Bound states of a network with two attractive vertices and two leads

The wires are BC, BE, EF of length 1; AB, AE, CD, CF, DF of length 2. Half-infinite leads start at A and C. A continuous ψ has the energy ∫ψ′² + Σαψ(vertex)², with α = −1 at A; α = −1/2 at E; α = 0 at C and F; α = 1 at B; α = 3 at D. Count the levels λ = −κ² below the continuum, and bound them.

Bounds on λ and κ are rounded outwards (lower ones down, upper ones up), and for the supersolution κ coth κℓ is rounded down and κ/sinh κℓ up. Percentages and factors come from the printed bounds, and are rounded up.

For given vertex values, named after the vertices, the least energy is approached with ψ linear on the wires and nearly constant on the leads:

7B²/2 + 2C² + 4D² + 2E² + 2F² − AB − AE − 2BC − 2BE − CD − CF − DF − 2EF
= 4(D − C/8 − F/8)² + (31/16)(C − 16B/31 − 9F/31)² + (55/31)(F − 9B/55 − 31E/55)² + (323/110)(B − 55A/323 − 128E/323)² − (55/646)(A + 41E/5)² + (67/10)E².

With one negative square, there is exactly one negative level.

Cutting every wire at its midpoint lowers all levels, and forcing ψ = 0 at a vertex's neighbours raises the lowest. Either way, each attractive vertex is left at the centre of a star, whose κ solves one equation.

vertex | cut star | pinned star
A | κ[1 + 2 tanh(κ)] = 1, κ ≤ 0.514 | unbound: Σ1/ℓ = 1 ≥ 1
E | κ[2 tanh(κ/2) + tanh(κ)] = 1/2, κ ≤ 0.514 | unbound: Σ1/ℓ = 5/2 ≥ 1/2

So λ₁ ≥ −0.265. No pinned star binds, though the network does.

For given vertex values, the least energy plus κ²∫ψ² is a quadratic form. Its matrix Q has the diagonal α + κ×(leads) + Σκ coth κℓ and the off-diagonals −κ/sinh κℓ. At κ = 0.3, (κ coth κℓ, κ/sinh κℓ) is (1.029, 0.986) for ℓ = 1; (0.558, 0.472) for ℓ = 2. Rounded down and applied to (50, 17, 11, 4, 27, 16), Q gives

A: 0.416×50 − 0.472×(17 + 27) = 0.032
B: 3.616×17 − 0.472×50 − 0.986×(11 + 27) = 0.404
C: 2.445×11 − 0.986×17 − 0.472×(4 + 16) = 0.693
D: 4.116×4 − 0.472×(11 + 16) = 3.72
E: 2.116×27 − 0.472×50 − 0.986×(17 + 16) = 0.994
F: 2.145×16 − 0.472×(11 + 4) − 0.986×27 = 0.618

Such a positive vector with no negative row (a supersolution) makes Q positive semidefinite, so λ₁ ≥ −0.09. In general Q has one negative pivot for each level below −κ². Take the pivots from A to F.

At κ = 0.29 they are 0.400, 3.05, 2.11, 4.00, 0.646, 0.025, and at 0.289 the negative one is F's −0.0046, so −0.08410 ≤ λ₁ ≤ −0.08352.

Against that upper bound, κ² of the deepest cut star overstates the binding energy by at most a factor of 3.2, and the supersolution, with κ set just above the numerical ground state's, overstates it by at most 7.8%.

With R the inverse of the zero-energy form's matrix, changing one α by −1/Rᵥᵥ makes that form singular, and a level passes through zero.

vertex | α | Rᵥᵥ | the count becomes
A | −1 | −1.710 | 0 for α ≥ about −0.415
B | 1 | 10/67 | 2 for α < −57/10 ≈ −5.70
C | 0 | 433/737 | 2 for α < −737/433 ≈ −1.70
D | 3 | 3/11 | 2 for α < −2/3
E | −1/2 | 10/67 | 2 for α < −36/5
F | 0 | 433/737 | 2 for α < −737/433 ≈ −1.70